Quantum bond vibrations in a C₂₂H₁₆ skeleton with one five-membered ring, two six-membered rings and one seven-membered ring

In a Su–Schrieffer–Heeger model without Coulomb terms, 22 π electrons in all, each of spin ½, move on 22 carbon atoms, bonded along 1–2–3–4–5–6–7–8–9–4, 1–22–21–3, 6–14–13–12–11–10–7, 13–15–16–17–18–19–20–15. The one-electron matrix h has −t on each of the 25 bonds, and each t is the coordinate of its own untruncated oscillator, with the potential (t − 1)²/κ and the quantum ω. In units of an unstrained bond's hopping, κ = 0.8 and ω = 0.05. Enclose the ground energy E, counted from the free oscillators' zero-point energy.

Bounds are rounded outwards (lower ones down, upper ones up), and both terms of a bond's energy are rounded so as to lower it. The tables' gaps come from the printed numbers.

At t = 1, det(x + h) = (x − 1)(x + 1)(x² + x − 1)(x¹⁸ − x¹⁷ − 22x¹⁶ + 21x¹⁵ + 199x¹⁴ − 180x¹³ − 959x¹² + 813x¹¹ + 2671x¹⁰ − 2086x⁹ − 4371x⁸ + 3057x⁷ + 4091x⁶ − 2440x⁵ − 2022x⁴ + 928x³ + 448x² − 114x − 36). The occupied Hückel levels are −2.411, −2.226, −2.044, −1.692, −1.477, −1.275, −1.055, −1.000, −0.726, −0.618, −0.476, which before rounding give −30.001. A Lewis structure that doubles 1–2, 3–4, 5–6, 7–10, 8–9, 11–12, 13–14, 15–20, 16–17, 18–19, 21–22, at t = 1.8, gives E ≤ −11·2.8 = −30.8.

At any geometry the electrons' energy is at least −tr|X|, with X = h − μ, and tr|X| ≤ tr(A + XA⁻¹X)/2 for every matrix A > 0. That is quadratic in the t's, so H lies above a set of softened harmonic oscillators. For μ = 0 and a diagonal A, each atom adds −A/2. A bond gains −ct², with c the mean of 1/A on its two atoms, and its ground energy is −c/(1 − κc) + (ω/2)(√(1 − κc) − 1).
A = 2.3, as in McClelland's bound, gives E ≥ −22·1.15 − 25(0.6667 + 0.0049) = −42.09. Better, take A = 2.2 on the 16 atoms with two bonds and 2.6 on the six atoms with three bonds:
ten bonds of type 2–2: c = 5/11, 1 − κc = 7/11, energy −0.7143 − 0.0051
twelve bonds of type 2–3: c = 60/143, 1 − κc = 95/143, energy −0.6316 − 0.0047
three bonds of type 3–3: c = 5/13, 1 − κc = 9/13, energy −0.5556 − 0.0042
So E ≥ −(16·2.2 + 6·2.6)/2 − 10·0.7194 − 12·0.6363 − 3·0.5598 = −41.909.

From above, relaxing the bonds to t = 1 + κp, with p the bond order, moves the levels to −3.50, −3.26, −3.04, −2.55, −2.20, −1.84, −1.59, −1.54, −1.15, −0.97, −0.72, at an elastic cost of 7.381. From the unrounded levels, that determinant gives E ≤ −37.360, and mixing in states with one phonon and one electron–hole pair gives E ≤ −37.405 (30 ms). The unrounded levels' HOMO–LUMO gap goes from 0.715 to 1.105. The tables give upper minus lower bound relative to the upper bound's gain over Hückel, here 7.404. The choice A = |X|, with μ at the Fermi level, makes the inequality exact at one geometry. At the relaxed one its diagonal is 1.94, 1.89, 2.19, 2.28, 1.88, 2.29, 2.26, 1.98, 1.97, 1.87, 2.01, 1.87, 2.26, 1.82, 2.30, 1.99, 2.05, 2.02, 2.05, 1.99, 1.89, 1.94. The first two rows are worked above, and each later bound is a separate certificate with a full matrix A.
A | E ≥ | gap
a number | −42.09 | 63%
by number of bonds | −41.909 | 61%
|X| with every t ≈ 1.48 | −37.717 | 4.2%
|X| at the relaxed geometry | −37.564 | 2.1%
optimized (60 ms) | −37.561 | 2.1%

At the relaxed geometry the comparison potential touches the true one and is convex, so for classical nuclei that geometry is the global minimum (to 10⁻⁶ in energy). The optimized A leaves frequencies of 0.47 to 0.83 times ω. Against the determinant it loses 0.201, 1.4% of that in the potential's minimum and 98.6% in zero-point energy, while the phonon admixture gains 0.045. Uncertified:
bonds | Hückel p | relaxed t | mean t in the lower bound
1–2, 21–22 | 0.68 | 1.55 | 1.55
1–22 | 0.62 | 1.49 | 1.48
2–3, 3–21 | 0.58 | 1.47 | 1.46
3–4 | 0.41 | 1.30 | 1.31
4–5 | 0.65 | 1.55 | 1.54
4–9 | 0.54 | 1.41 | 1.41
5–6 | 0.58 | 1.46 | 1.46
6–7 | 0.47 | 1.38 | 1.38
6–14 | 0.55 | 1.44 | 1.44
7–8 | 0.55 | 1.41 | 1.41
7–10 | 0.57 | 1.47 | 1.46
8–9 | 0.74 | 1.62 | 1.61
10–11 | 0.65 | 1.52 | 1.51
11–12, 17–18, 18–19 | 0.66 | 1.53 | 1.53
12–13 | 0.57 | 1.45 | 1.45
13–14 | 0.63 | 1.53 | 1.52
13–15 | 0.38 | 1.26 | 1.27
15–16, 15–20 | 0.61 | 1.50 | 1.50
16–17, 19–20 | 0.68 | 1.54 | 1.54

one change | range of relaxed t | E ≥, relaxed A | E ≥, optimized A | E ≤ | gap
ω = 0.03 | as above | −37.483 | −37.481 | −37.387 | 1.3%
ω = 0.3 | as above | −38.582 | −38.496 | −37.595 | 12%
ω = 0.5 | as above | −39.396 | −39.192 | −37.720 | 19%
ω = 1 | as above | −41.431 | −40.808 | −37.968 | 36%
κ = 0.1 | 1.04 to 1.07 | −30.949 | −30.949 | −30.926 | 2.5%
κ = 0.2 | 1.07 to 1.15 | −31.896 | −31.895 | −31.851 | 2.4%
κ = 0.3 | 1.11 to 1.23 | −32.842 | −32.841 | −32.776 | 2.3%
κ = 1.2 | 1.37 to 1.95 | unstable | −41.341 | −41.113 | 2.1%
κ = 1.5 | 1.44 to 2.21 | unstable | −44.205 | −43.898 | 2.2%